First hole band in a continuum model of twisted bilayer WSe₂ at 2.5°, with a 2 meV bias

Take a moiré period of 7.6 nm and a mass of 0.43 mₑ, rounded so that a wave p = (h, j), in reciprocal vectors 60° apart, costs 81|p|² = 81(h² + hj + j²) meV. Summing over g = (1, 0), (−1, 1), (0, −1), and with illustrative couplings, one valley's holes see −16 Σ cos(g·r + 128°) + 1 in layer 1 and −16 Σ cos(g·r − 128°) − 1 in layer 2. Tunnelling out of layer 2 multiplies by −18 Σ exp(iq·r), over q = (−1/3, −1/3), (2/3, −1/3), (−1/3, 2/3). Bloch vector k has p = k + G + K in layer 1 and k + G − K in layer 2, with K = (1/3, 1/3). G is any reciprocal vector. With bands E₁(k) ≤ E₂(k) ≤ …, bound the first one's width W and the gap Δ = min E₂ − max E₁, and test whether the band is topological.

Bounds not marked as approximate are rounded outwards (lower ones down, upper ones up), scaled squared distances up and margins down. Percentages and bounds on W and Δ come from the printed numbers.

The potential is at least −48.6 and the tunnelling at most 54 in norm, so H ≥ 81|p|² − 102.6. Using that on the waves beyond a cutoff, in the Schur complement, gives a lower matrix to set against Ritz's. At Γ and ±K, combine each wave with its turns by 120°, which takes (1, 0) to (−1, 1), and by 240°, weighted by 1, ωᵐ and ω²ᵐ, with ω = exp(2πi/3). H conserves this rotation index m, and the waves with |p|² ≤ 1/3 give these small matrices:

k | m | layer: diagonal entry | size of coupling | lowest level ≤ | with more waves
Γ | 0 | 1: 27 + 1 − 16 cos 128° ≈ 37.85; 2: 27 − 1 − 16 cos 128° ≈ 35.85 | 36 | 0.9 | [−0.4, −0.3]
Γ | 1 | 1: 27 + 1 − 16 cos 248° ≈ 33.99; 2: 27 − 1 − 16 cos 248° ≈ 31.99 | 18 | 15.0 | [8.5, 8.6]
Γ | 2 | 1: 27 + 1 − 16 cos 8° ≈ 12.16; 2: 27 − 1 − 16 cos 8° ≈ 10.16 | 18 | −6.8 | [−7.6, −7.5]
K | 0 | 1: 27 + 1 − 16 cos 128° ≈ 37.85; 2: −1 | 18√3 | −18.3 | [−20.7, −20.6]
K | 1 | 1: 27 + 1 − 16 cos 8° ≈ 12.16 | – | 12.2 | [2.4, 2.5]
K | 2 | 1: 27 + 1 − 16 cos 248° ≈ 33.99 | – | 34.0 | [20.2, 20.3]
−K | 0 | 1: 1; 2: 27 − 1 − 16 cos 128° ≈ 35.85 | 18√3 | −17.2 | [−19.6, −19.5]
−K | 1 | 2: 27 − 1 − 16 cos 8° ≈ 10.16 | – | 10.2 | [0.7, 0.8]
−K | 2 | 2: 27 − 1 − 16 cos 248° ≈ 31.99 | – | 32.0 | [19.0, 19.1]

In the whole zone |k| ≤ 1/√3, and one lower matrix serves for all levels below 4 if the omitted waves lie higher:

waves | omitted waves at least | upper − lower for E₁ and E₂ at the corners
24 | 81(√(13/3) − 1/√3)² − 102.6 ≈ 81 | up to about 0.47
42 | 81(√(19/3) − 1/√3)² − 102.6 ≈ 202 | up to about 0.012

The rotations and a mirror with complex conjugation leave 1/6 of the zone, a triangle with corners Γ = (0, 0), K′ = (2/3, −1/3) and K = (1/3, 1/3) (K′ is equivalent to −K). Cut it into cells, and let μ ≤ E₁ be the lower matrix's least eigenvalue. For any point c, μ − 81|k − c|² is concave in k, so its least value at the corners bounds the whole cell. With rounded entries, four triangles give E₁ ≥ −23.8:

corners | μ there | c | 81 × squared distance to c | least difference
Γ, (1/3, −1/6), (1/6, 1/6) | −7.6, −15.7, −16.3 | (0.24, 0.01) | 4.9, 1.9, 1.5 | −17.8
(1/6, 1/6), (1/3, −1/6), K | −16.3, −15.7, −20.7 | (0.33, 0.15) | 2.0, 8.1, 2.8 | −23.8
(1/3, −1/6), (1/2, 0), K | −15.7, −18.7, −20.7 | (0.33, 0.15) | 8.1, 2.1, 2.8 | −23.8
(1/3, −1/6), K′, (1/2, 0) | −15.7, −19.6, −18.7 | (0.59, −0.19) | 4.9, 1.3, 2.2 | −20.9

From above, freeze each cell's lowest state at its centre. Its energy is convex in k, so the corners prove E₁ ≤ −4.6:

corners | frozen state's energy there
Γ, (1/6, −1/12), (1/6, 1/6) | −4.6, −8.9, −13.5
(1/6, −1/12), (1/3, −1/6), (1/6, 1/6) | −9.8, −13.5, −12.0
(1/6, 1/6), (1/3, −1/6), K | −15.7, −7.9, −17.8
(1/3, −1/6), K′, K | −13.4, −13.9, −8.8

E₂ is bounded from below like E₁, after adding to the lower matrix a large multiple of the projector on the centre's lowest state, which has rank one. Conversely, E₁ ≤ −20.602 at K, E₁ ≥ −7.513 at Γ and E₂ ≤ −2.116 at (1/2, −1/32), found by the bisection below, so Δ ≤ 5.397 and W ≥ 13.089. The slack is the distance to that, as a share of it. Now bisect the worst cell repeatedly, each half keeping its parent's bound if that is better. Here the corner values and distances aren't rounded.

triangles, at most | min E₁ ≥ | max E₁ ≤ | min E₂ ≥ | W ≤ | slack | time
4 | −23.5 | −4.6 | −8.2 | 18.9 | 44% | 0.2 s
16 | −20.628 | −7.510 | −3.475 | 13.118 | 0.22% | 0.8 s
64 | −20.628 | −7.510 | −2.141 | 13.118 | 0.22% | 1.4 s

So 13.089 ≤ W ≤ 13.118 and 5.369 ≤ Δ ≤ 5.397 meV. The band is isolated, with Δ/W ≥ 0.40, and has m = 2, 0 and 0 at Γ, K and −K. Up to sign, their sum is the Chern number modulo 3, so it isn't zero.

As the phase varies from its 128°, these are the lowest state's m and the least margin by which it lies below the next:

phase | Γ | K | −K
10° | 0, by 41 | 0, by 56 | 0, by 54
40° | 0, by 31 | 0, by 48 | 0, by 46
70° | 0, by 16 | 0, by 36 | 0, by 34
100° | 0, by 1.9 | 0, by 26 | 0, by 24
130° | 2, by 7.5 | 0, by 23 | 0, by 20
160° | 2, by 7.5 | 0, by 24 | 0, by 22

So bands 1 and 2 touch at Γ between 100 and 130°.